Bosons with three-body repulsion on the face-centred cubic lattice at fixed chemical potential: moment bootstrap

Each site of the infinite face-centred cubic lattice holds any number of bosons, n = b†b. A site has 12 neighbours.
H = −Σ_⟨ij⟩ (b_i†b_j + h.c.) + 6 Σ n_i(n_i − 1) + Σ n_i(n_i − 1)(n_i − 2) − 2 Σ n_i.
Bound e, the lowest energy per site over all particle numbers.

Bounds and proved ranges are rounded outwards (lower ends down, upper ends up). Gaps come from the rounded bounds.

For a first lower bound, dropping (b_i − b_j)†(b_i − b_j) ≥ 0 from every bond leaves 6n(n − 1) + n(n − 1)(n − 2) − 14n on each site. For n = 0, 1, 2, … this convex function starts 0, −14, −16, 0, 40, so e ≥ −16.

Trial states give the upper bounds −9.928 from a mean-field product with ⟨n⟩ = 1.29 and |⟨b⟩| = 1.07; −9.949 from a product of clusters of 4 sites.

The bootstrap works with the moments of a large periodic lattice's ground state, which stays a ground state when averaged over the space group, complex conjugation and the global phase. Let 1 be a neighbour of site 0, and average over the choices. Then
e = −2⟨n⟩ + 6⟨b†²b²⟩ + ⟨b†³b³⟩ − 12⟨b₀†b₁⟩.
Minimizing this under constraints that the ground state obeys gives a lower bound. For any operators O, the matrix ⟨O†O′⟩ is positive (positivity), and ⟨[H, O]⟩ = 0 (stationarity). As no O can lower the energy, the matrix G(O, O′) = ½⟨O†[H, O′] + O′†[H, O]⟩ is positive too (stability). For example,
G(b, b) = 2⟨n⟩ − 12⟨b†²b²⟩ − 3⟨b†³b³⟩ + 12⟨b₀†b₁⟩
G(b†, b†) = −2 + 22⟨n⟩ + 21⟨b†²b²⟩ + 3⟨b†³b³⟩ − 12⟨b₀†b₁⟩
G(n, n) = 12⟨b₀†b₁⟩
G(b², b²) = −8⟨b†²b²⟩ − 30⟨b†³b³⟩ − 6⟨b†⁴b⁴⟩ + 24⟨b₀†²b₀b₁⟩
G(b†b², b†b²) = −10⟨b†²b²⟩ − 46⟨b†³b³⟩ − 27⟨b†⁴b⁴⟩ − 3⟨b†⁵b⁵⟩ + 24⟨b₀†²b₀b₁⟩ + 12⟨b₀†³b₀²b₁⟩
G(b†², b†²) = 16 + 212⟨n⟩ + 260⟨b†²b²⟩ + 78⟨b†³b³⟩ + 6⟨b†⁴b⁴⟩ − 48⟨b₀†b₁⟩ − 24⟨b₀†²b₀b₁⟩
G(b, b†b²) = −10⟨b†²b²⟩ − 18⟨b†³b³⟩ − 3⟨b†⁴b⁴⟩ + 12⟨b₀†²b₀b₁⟩

The first rung is positivity for the operators 1, b₀², b₀³, and b, b† and n on site 0 and its 12 neighbours. Later rungs add stationarity and stability, which grow with the moments in use, and these groups of operators with their adjoints (not counting any that the first rung has):
hops (24 operators): b_i†b_j, n_j on bonds at site 0
cubics (122 operators): b_i, n_i b_i, n_i b_j, b_i†b_j² on the hops' bonds
pairs (49 operators): b_i², b_i b_j there
quartics (73 operators): b_i†²b_i², b_i†²b_i b_j, n_i n_j there
integers: ⟨O†(n₀ − m)(n₀ − m − 1)O′⟩ is positive, for m = 0…3 and O of degree 2 or less
Each dual certificate is checked in interval arithmetic. Its residual is controlled by a priori bounds ⟨b†ᵏbᵏ⟩ ≤ 2.2, 2.6, 3.5, 5.5, … for k = 1, 2, …, which follow from G(bᵏ, bᵏ) ≥ 0.

Each row keeps the earlier constraints. Where there was a choice, the first column shows the gap that each candidate would leave, and the best was taken. Gaps to −9.949 are relative to the size of the best trial state's hopping energy, which is 13.8.
gap if added | added | moments | largest matrix | e ≥ | gap | seconds (other candidates excluded)
– | first rung | 11 | 14 | −16.667 | 49% | 0.04
– | stationarity and stability | 23 | 14 | −16.667 | 49% | 0.03
hops 12%, cubics 5.8%, pairs 49%, quartics 43%, integers 47%* | cubics | 91 | 74 | −10.751 | 5.8% | 0.2
hops 2.9%, pairs 5.8%, quartics 3.9%, integers 5.8% | hops | 174 | 74 | −10.348 | 2.9% | 0.5
pairs 2.9%, quartics 2.8%, integers 2.9%* | quartics | 359 | 111 | −10.340 | 2.8% | 2
pairs 2.8%, integers 2.8% | integers | 359 | 111 | −10.332 | 2.8% | 2
– | pairs | 419 | 111 | −10.327 | 2.7% | 3
The last rung has 12 stationarity equations. Its gap is 3.8% without hops, 3.2% without cubics, 2.9% without quartics, 2.9% without stability, 2.8% without integers, 2.8% without pairs and still 2.7% without stationarity. An asterisk means that the solver stalled short of the optimum, and the entry is the best that was certified with those constraints or some of them.

Some optimal moments of the first and last rungs follow. They are uncertified, and quantities at an optimum use their unrounded values. Extremizing a moment on the last rung, with the energy held below the best trial state's, proves a range for it. A dash marks a first-rung moment that isn't in e.
moment | first rung | last rung | proved range
⟨n⟩ | 1.67 | 1.32 | 1.11 to 1.42
⟨b†²b²⟩ | 1.11 | 1.01 | 0.68 to 1.21
⟨b₀†b₁⟩ | 1.67 | 1.17 | 1.00 to 1.25
⟨n₀n₁⟩ | – | 1.68 | 1.18 to 1.96
⟨b†³b³⟩ | 0.00 | 0.37 | 0.18 to 0.64
The density is strictly between 1 and 2, which excludes a Mott insulator of integer filling. In all, −10.327 ≤ e ≤ −9.949. Fitted to the last rung's moments, the operator A ≈ b₀ + 0.37n₀b₀ − 0.12 Σ_j b_j + 0.022n₀ Σ_j b_j − 0.024 Σ_j n_j b_j has ⟨A†A⟩ = 0.000018 before rounding, against 1.3 for its first term alone, so its square is a nearly tight constraint.

With stationarity, stability, cubics, hops and quartics added, at other chemical potentials:
coefficient of Σ n | e ≥ | trial state's e | ⟨n⟩
4 | −3.78 | −3.53 | 0.65 to 0.94
1 | −6.72 | −6.39 | 0.88 to 1.19
−5 | −14.60 | −14.14 | 1.29 to 1.63
−8 | −19.44 | −18.93 | 1.48 to 1.82